Electrons at fillings 2/9, 2/5 and 5/7 of graphene's N = 1 Landau level, above a metal gate

Spin-polarized electrons on the infinite plane are confined to graphene's N = 1 Landau level, with ν particles per flux quantum. Lengths are in magnetic lengths ℓ, and energies in e²/ℓ. A metal plane at distance 1 gives each charge an opposite image. The pair potential is v(r) = 1/r − 1/√(r² + 4), with transform v̂(k) = 2π(1 − exp(−2k))/k. The level's form factor is F = 1 − (1/4)x, with x = k². We bound ε, the least interaction energy per particle less the uniform mean field, in this projected model.

Bounds are rounded outwards: lower ones and their terms down, and upper ones (the trial states' energies) up. Gaps and percentages come from the printed numbers.

The guiding centres Rⱼ have a structure factor s = ⟨|Σⱼ exp(ik·Rⱼ)|²⟩/N ≥ 0, averaged over angles and without the mean density's peak. Write x = k² and [f] = ∫s f exp(−x/2) dx. A particle has on average aₘ = 2ν − 2(−1)ᵐ + [Lₘ] ≥ 0 partners of relative angular momentum m, with Laguerre's Lₘ(x). The statistics make aₘ = 0 for even m. Pairs of holes can't be negative in number either, so aₘ ≥ 8 − 4/ν for odd m. With U = (1 − (1/4)x)² v̂/(4π), ε = ε₀ + [U]/2, where ε₀ = −½∫U exp(−x/2) dx = −0.24314, rounded down. Since s ≥ 0, any W ≤ U has [W] ≤ [U]. A certificate is a W whose moment the constraints bound from below. Interval arithmetic proves each inequality for all x > 0.

Those are the pair constraints. For three-fermion operators O, ⟨O†O + OO†⟩ ≥ 0 gives matrix conditions on the same unknowns. T2 is for a pair with odd m and a hole with angular momentum j about it, up to some m + j. Its diagonal is aₘ/4 + [ψ] ≥ 1, where ψ = 2(i!/(i + l)!) xˡ Lᵢ⁽ˡ⁾(x)² exp(−x/2), i = min(m, j) and l = |m − j|. T1 is for three particles, up to some total angular momentum, and starts with 3a₁ + a₃ ≥ 16 − 16/(3ν).

ν = 2/9.
W = 0.251L₀ + 0.115L₁ + 0.05L₂ + 0.01L₃ = 0.426 − 0.245x + 0.08x²/2 − 0.01x³/6 ≤ U

x | 0.5 | 1 | 1.9 | 4 | 7.7 | 10 | 15
U | 0.4098 | 0.2432 | 0.0936 | 0 | 0.1536 | 0.3551 | 0.9759
W | 0.3133 | 0.2193 | 0.0935 | −0.0207 | 0.1502 | 0.3093 | 0.1260

So [W] = 0.352 − 0.852ν + 0.115a₁ + 0.01a₃, and ε ≥ −0.24314 + 0.08133 = −0.16181.

ν = 2/5.
W = 0.2119L₀ + 0.0909L₁ + 0.0405L₂ + 0.0073L₃ = 0.3506 − 0.1938x + 0.0624x²/2 − 0.0073x³/6 ≤ U

x | 0.5 | 1 | 2 | 2.8 | 4 | 7.2 | 10 | 15
U | 0.4098 | 0.2432 | 0.0832 | 0.0259 | 0 | 0.1187 | 0.3551 | 0.9759
W | 0.2613 | 0.1868 | 0.0781 | 0.0259 | −0.0033 | 0.1185 | 0.3159 | 0.3574

So [W] ≥ 0.04738 + 0.069a₁ + 0.0073(3a₁ + a₃ − 8/3), and ε ≥ −0.24314 + 0.02369 = −0.21945.

ν = 5/7.
W = 0.2506L₀ + 0.113L₁ + 0.0519L₂ + 0.0118L₃ + 0.0026L₄ + 0.0004L₅ = 0.4303 − 0.2646x + 0.1069x²/2 − 0.0262x³/6 + 0.0046x⁴/24 − 0.0004x⁵/120 ≤ U

x | 0.5 | 1 | 2.2 | 4 | 7.8 | 10 | 15 | 20.1
U | 0.4098 | 0.2432 | 0.0647 | 0 | 0.1610 | 0.3551 | 0.9759 | 1.807
W | 0.3108 | 0.2150 | 0.0647 | −0.0067 | 0.1593 | 0.3460 | 0.9219 | 1.595

So [W] ≥ 0.04556 + 0.113(a₁ − 12/5) + 0.0118(a₃ − 12/5) + 0.0004(a₅ − 12/5), and ε ≥ −0.24314 + 0.02278 = −0.22036.

Upper bounds come from Hartree–Fock states. Uniform occupation gives νε₀, and each density wave adds its direct energy less its exchange. Each crystal starts as named and is iterated towards self-consistency, which changes its pattern where marked.

State | ν = 2/9 | ν = 2/5 | ν = 5/7
uniform occupation | −0.0540 | −0.0972 | −0.1736
stripes | −0.1228 (period 4.5) | −0.1665 (period 4) | −0.2026 (period 4.2)
triangular Wigner crystal | −0.1448 | −0.1806 | −0.2113 (of holes)
triangular crystal of 2-particle bubbles | −0.0763 | −0.1559 | −0.1907 (of holes)
triangular crystal of 3-particle bubbles | – | −0.1275 | −0.2049 (of holes, relaxed to another pattern)

Optimized lower bounds follow, first from the pair constraints up to a given m, and last with one group of them left out.

Constraints | ν = 2/9 | ν = 2/5 | ν = 5/7 | Time
s ≥ 0 alone | −0.2432 | −0.2432 | −0.2432 | –
m ≤ 1 | −0.2135 | −0.2387 | −0.2358 | 0.04 s
m ≤ 3 | −0.1615 | −0.2252 | −0.2208 | 0.07 s
m ≤ 5 | −0.1563 | −0.2221 | −0.2203 | 0.1 s
m ≤ 7 | −0.1560 | −0.2221 | −0.2201 | 0.06 s
m ≤ 11 | −0.1559 | −0.2210 | −0.2200 | 0.1 s
m ≤ 15 | −0.1557 | −0.2209 | −0.2199 | 0.1 s
m ≤ 19 | −0.1556 | −0.2209 | −0.2199 | 0.1 s
pairs and T1 to 15 | −0.1556 | −0.2180 | −0.2199 | 0.2 s
pairs and T2 to 4 | −0.1556 | −0.2209 | −0.2199 | 0.2 s
pairs and T2 to 10 | −0.1551 | −0.2114 | −0.2180 | 0.6 s
pairs and T1 to 15 and T2 to 16 | −0.1537 | −0.2103 | −0.2175 | 1.2 s
m ≤ 19 without the statistics' zeros | −0.1558 | −0.2249 | −0.2202 | –
m ≤ 19 without aₘ ≥ 0 | −0.2364 | −0.2379 | −0.2199 | –
m ≤ 19 without hole pairs | – | – | −0.2407 | –

With gaps relative to the best trial state's gain over uniform occupation:
At ν = 2/9, −0.1537 ≤ ε ≤ −0.1448 (9.8%); T1 and T2 close 18% of the gap that pairs leave.
At ν = 2/5, −0.2103 ≤ ε ≤ −0.1806 (36%); T1 and T2 close 26% of the gap that pairs leave.
At ν = 5/7, −0.2175 ≤ ε ≤ −0.2113 (16%); T1 and T2 close 28% of the gap that pairs leave.

The first amplitudes at the relaxations' optima are uncertified, and 0 means under 0.0005.

m | 1 | 3 | 5 | 7
pseudopotential Vₘ | 0.191 | 0.0561 | 0.0252 | 0.0148
ν = 2/9: aₘ with pair constraints | 0 | 0 | 0 | 3.39
with T1 and T2 | 0 | 0 | 1.10 | 1.07
in the best trial state | 0.03 | 0.31 | 1.03 | 1.64
ν = 2/5: aₘ with pair constraints | 0 | 2.04 | 4.33 | 0.11
with T1 and T2 | 0.06 | 2.97 | 1.78 | 0.76
in the best trial state | 0.58 | 2.01 | 2.11 | 1.28
ν = 5/7: aₘ with pair constraints | 2.40 | 2.40 | 3.49 | 3.83
with T1 and T2 | 2.40 | 2.61 | 3.45 | 2.90
in the best trial state | 2.45 | 2.76 | 3.12 | 3.10